Bose–Hubbard model on the Cairo pentagonal lattice at filling 2/3

Each site of the infinite Cairo pentagonal lattice holds any number of bosons, n = b†b. An A site (1/3 of all) has 4 AB bonds, and a B site has 2 AB bonds and 1 BB bond.
H = −Σ_AB K_ij − ½ Σ_BB K_ij + Σ u_i, with K_ij = b_i†b_j + h.c. and u = (3/2)n(n − 1), to which B sites add 2n.
Bound e, the lowest energy per site at mean density ⟨n⟩ = 2/3.

Bounds and percentage ranges are rounded outwards (lower ends down, upper ends up). Gaps and other percentages come from the printed numbers.

Anderson's bound writes H as a sum of overlapping cluster Hamiltonians h, each at least its lowest level. A chemical potential handles the density: replacing u by v = u + 0.8n shifts e by 8/15. Each h conserves N = Σ n, so small N can be diagonalized (levels at or near the minimum are rounded down, to certified floors). For the tail of large N, h is bounded by a sum of one-site floors, since ±K_ij ≤ n_i + n_j.
An AB bond, from A to B, has h = −K₁₂ + ¼v₁ + 0.4v₂. On |0, 2⟩, |1, 1⟩, |2, 0⟩ it is [3.44, −√2, 0; −√2, 1.32, −√2; 0, −√2, 1.15]. For N = 0…3 the lowest levels are 0, −0.441, −0.447, −0.016. For whole n the floor is 0.375n² − 1.175n ≥ 0.7n − 2.25 on A and 0.6n² − 0.48n ≥ 0.7n − 0.58 on B, so h ≥ 0.7N − 2.83, which is at least −0.03 from N = 4 on.
A BB bond has h = −½K₁₂ + 0.2(v₁ + v₂). On |1, 1⟩, |2, 0⟩ (symmetrized) it is [1.12, −1; −1, 1.72]. For N = 0…2 the lowest levels are 0, 0.06, 0.376. For whole n the floor is 0.3n² − 0.24n ≥ 0 on each end, so h ≥ 0 for all N.
So e ≥ −8/15 + 4/3 × (−0.447) + 1/3 × 0 ≥ −1.130.

For the star of bonds around an A site, let h be 0.92u + 0.51n at the centre, plus the mean of 1.42u + 1.14n − 3.44K over its 4 AB neighbours. For N = 0…7 the lowest levels are 0, −0.985, −1.3282, −1.327, −1.05, −0.519, 0.261, 1.293. For whole n the floor is 1.38n² − 4.31n ≥ 0.9n − 4.9 on the centre and 0.5325n² − 0.3975n ≥ 0.9n − 0.765 on each of 4 tips, so h ≥ 0.9N − 7.96, which is at least −0.76 from N = 8 on.
For the star of bonds around a B site, let h be 0.23u at the centre, plus the mean of 0.04u + 0.06n − 0.28K over its 2 AB neighbours, plus 0.06u + 0.06n − 0.25K for its BB neighbour. For N = 0…7 the lowest levels are 0, −0.092, −0.149, −0.178, −0.1806, −0.156, −0.106, −0.03, and none is below 0.070 from there to N = 11. For whole n the floor is 0.345n² − 0.415n ≥ 0.15n − 0.22 on the centre, 0.03n² − 0.14n ≥ 0.15n − 0.7 on each of 2 tips and 0.09n² − 0.16n ≥ 0.15n − 0.26 on one tip, so h ≥ 0.15N − 1.88, which is at least −0.08 from N = 12 on.
The stars add up to H with u replaced by u + 0.63n, so e ≥ −0.42 + 1/3 × (−1.3282) + 2/3 × (−0.1806) ≥ −0.984.

Trial states bound e from above. The best Gutzwiller product of one-site states that was found has probabilities P(0), P(1), … ≈ 0.236, 0.515, 0.217, 0.030, 0.002, <0.001, … with |⟨b⟩| = 0.98 on A, and 0.582, 0.363, 0.052, 0.003, <0.001, … with |⟨b⟩| = 0.68 on B. From its unrounded amplitudes, on-site energy 1.077 and hopping −1.915 give e ≤ −0.838. Products of clusters of 2 sites, holding 1/4 of the AB bonds and 1/2 of the BB bonds, give −0.846. Those of 4 sites, holding 9/16 of the AB bonds, give −0.857.

In the table, a cluster's bonds first have equal weights within a class, each with its share of its ends. Then each u, n and bond gets its own weight. The chemical potential is optimized for every entry. Sectors up to the listed N (lower for a row's smaller clusters) are certified one by one, on symmetric states, which hold the lowest level by Perron–Frobenius. A double star is a bond and every bond that touches it. Gaps from the reweighted bounds to −0.857 are relative to T = 1.91, the size of the hopping energy in the cluster product.
clusters | sites | N ≤ | states in the largest sector | e ≥ (equal) | e ≥ (reweighted) | gap | seconds
bonds | 2, 2 | 24 | 25 | −1.127 | −1.094 | 12% | 0.2
stars | 5, 4 | 12 | 161 | −0.995 | −0.982 | 6.5% | 0.7
pentagons | 5 | 10 | 511 | −0.976 | −0.969 | 5.9% | 0.6
double stars | 7, 6 | 17 | 25038 | −0.959 | −0.939 | 4.3% | 23

Once averaged over the lattice's symmetries, a state has the same ⟨n⟩, ⟨u⟩ and ⟨K⟩ throughout each class, and reweighting exploits that. The optimum of the equally weighted double stars has these uncertified averages (leaving out a cluster whose bonds' best weights are nearly 0, where any missing share lies):
part | averages | its best share of the class's u or K
α: 1 B site of degree 3 | ⟨n⟩ = 0.46, ⟨u⟩ = 1.07 | 0.58
β: 1 A site of degree 4 | ⟨n⟩ = 1.09, ⟨u⟩ = 0.95 | 0.85
γ: 3 B sites of degree 1 | ⟨n⟩ = 0.52, ⟨u⟩ = 1.21 | 0.35
δ: 1 A site of degree 1 | ⟨n⟩ = 1.07, ⟨u⟩ = 0.78 | 0.14
ε: 1 B site of degree 1 | ⟨n⟩ = 0.29, ⟨u⟩ = 0.62 | 0.06
1 AB bond α–β | ⟨K⟩ = 1.32 | 0.35
3 AB bonds β–γ | ⟨K⟩ = 1.45 | 0.45
1 AB bond α–δ | ⟨K⟩ = 1.35 | 0.19
1 BB bond α–ε | ⟨K⟩ = 0.71 | 0.97
After reweighting, ⟨u⟩ = 1.08 on B sites, ⟨u⟩ = 0.85 on A sites, ⟨K⟩ = 1.35 on AB bonds and ⟨K⟩ = 0.90 on BB bonds. Leaving the weights of n, of u or of the bonds unoptimized gives −0.942, −0.951 or −0.952. With all weights free, also making equivalent sites agree on every P(n) up to n = 4 adds nothing visible. Thus −0.939 ≤ e ≤ −0.857, and the Gutzwiller bound is too high by 0.99% to 5.3% of T.

With the hopping scaled by s, using reweighted pentagons:
s | e ≥ | Gutzwiller e ≤ | its largest |⟨b⟩|
1/4 | 0.400 | 0.462 | 0.78
1/2 | −0.024 | 0.077 | 0.93
3/4 | −0.488 | −0.367 | 0.97
5/4 | −1.461 | −1.322 | 0.98
3/2 | −1.959 | −1.814 | 0.98
2 | −2.966 | −2.813 | 0.98
As e is concave in s, the true hopping energy at s = 1 is at least (−2.966 + 0.857)/1 = −2.109 and at most (−0.857 − 0.4)/0.75 = −1.676.